Cutting a 10-site piece of the triangular lattice into fragments: lower bounds in the Hubbard model

The sites, with one orbital each, lie on a triangular grid:

 1   2   3   4
   5   6   7
     8   9
      10

The 18 nearest-neighbour bonds are 1–2–3–4, 5–6–7, 8–9–10, 1–5, 2–5, 2–6, 3–6, 3–7, 4–7, 5–8, 6–8, 6–9, 7–9 and 8–10. The Hamiltonian is H = −t Σ hᵢⱼ + U Σ nᵢ↑nᵢ↓, where hᵢⱼ = Σσ (c†ᵢσ cⱼσ + h.c.) hops along a bond. Here t = 1 and U = 6, so energies are in units of t.

We bound E₀, the lowest energy of this finite lattice model with 11 electrons, using interacting pieces of at most four sites.

Bounds are rounded outwards (lower ones down, upper ones up), unless marked “about”. Gaps and percentages come from the printed numbers.

From above, the best determinant found gives 0.024 and a Lanczos vector of spin 1/2 over 52,920 determinants gives E₀ ≤ −1.219, with a hopping energy of −10.4. For a lower bound, put xᵢ = nᵢ − 1 and qᵢ = xᵢ²/2. Since Σxᵢ = 1, the on-site terms equal 6Σqᵢ + 3, and any multiple μ(Σxᵢ − 1) can be subtracted. If H is cut into pieces, E₀ is at least the sum of their lowest eigenvalues, each taken over all electron numbers N and spins S (Anderson's bound).

Start with the bonds. Each term is shared equally among those of the 18 pieces that contain it. Here μ = 3.6, which leaves a constant of 6.6. Like pieces share a row.

piece | how many | N, S | energy ≥
−h₁₂ + 3q₁ + 1.5q₂ − 1.8x₁ − 0.9x₂ | 6 | 2, 0 | −1.232
−h₂₃ + 1.5(q₂ + q₃) − 0.9(x₂ + x₃) | 6 | 2, 0 | −1.387
−h₂₆ + 1.5q₂ + q₆ − 0.9x₂ − 0.6x₆ | 6 | 2, 0 | −1.482

So E₀ ≥ 6.6 − 6×1.232 − 6×1.387 − 6×1.482 = −18.006. The pieces' ground states disagree: ⟨q₂⟩ is 0.144 in {1, 2} but 0.179 in {2, 6} (the symmetry-averaged trial state has 0.107). Moving a little of a term to the piece where it contributes the higher energy raises the sum.

The next table tunes the shares, then adds a free-electron piece that spans the whole graph (its minimum is −Σ|one-electron levels|), and then lets overlapping pieces trade terms Sᵢ·Sⱼ, xᵢxⱼ and longer hops that cancel in the sum. Each entry has its own tuned μ.

pieces | how many | sites in each | equal | tuned | free piece | trades | gap/hopping energy | seconds
bonds | 18 | 2 | −17.99 | −17.88 | −7.06 | −7.06 | 56% | 0.3
connected triples | 36 | 3 | −9.31 | −4.01 | −3.88 | −3.88 | 26% | 1.2
triangles | 9 | 3 | −5.44 | −4.02 | −3.88 | −3.88 | 26% | 0.3
connected sets of four | 68 | 4 | −8.36 | −3.20 | −3.20 | −2.99 | 17% | 5.7
fused triangles (joined in pairs where they share a bond) | 9 | 4 | −4.51 | −3.21 | −3.21 | −3.05 | 18% | 0.5

For the connected sets of four, the three steps remove 72%, 0% and 3% of the equal shares' gap. Without the free piece, the tuned bonds do worse than simply dropping U, which gives about −14.48.

Here is a whole certificate on the fused triangles, with the shares from the column “trades” rounded. Here μ = 1.88, which leaves a constant of 4.88. Copies are images under the symmetries of H. A piece's slack is its mean in the symmetry-averaged trial state less its bound.

piece | copies | N, S | energy ≥ | slack
−(h₁₂ + h₁₅) − 0.77h₂₅ − 0.22(h₂₆ + h₅₆) + 6q₁ + 2.57(q₂ + q₅) + 0.98q₆ − 1.88x₁ − 0.76(x₂ + x₅) − 0.2x₆ − 0.52x₂x₅ + 0.4(x₂x₆ + x₅x₆) + 0.04S₂·S₅ − 0.08(S₂·S₆ + S₅·S₆) | 3 | 5, 1/2 | −1.293 | 0.220
−0.47h₂₃ − 0.1(h₂₅ + h₅₆) − 0.35h₂₆ − 0.04h₃₅ − 0.33h₃₆ + 1.95q₂ + 1.25q₃ + 0.23q₅ + 0.51q₆ − 0.6x₂ − 0.47x₃ − 0.05x₅ − 0.22x₆ + 0.26x₂x₅ − 0.14x₂x₆ − 0.23x₃x₆ − 0.03x₅x₆ − 0.02S₂·S₅ + 0.09S₂·S₆ + 0.05S₃·S₆ − 0.06S₅·S₆ | 6 | 5, 1/2 | −0.618 | 0.169
−0.06(h₂₃ + h₅₈ + h₇₉) − 0.03(h₂₅ + h₃₇ + h₈₉) + 0.04(h₂₇ + h₂₈ + h₃₅ + h₃₉ + h₅₉ + h₇₈) + 0.04x₆ | 1 | free | −0.428 | 0.240

So E₀ ≥ 4.88 − 3×1.293 − 6×0.618 − 0.428 = −3.135. The slacks of all copies add up to 1.914, which is this certificate's gap up to rounding, and 53% of that lies in the piece on {2, 3, 5, 6} and its images. The best entry in the table of all the cuts gives −2.99 ≤ E₀ ≤ −1.219.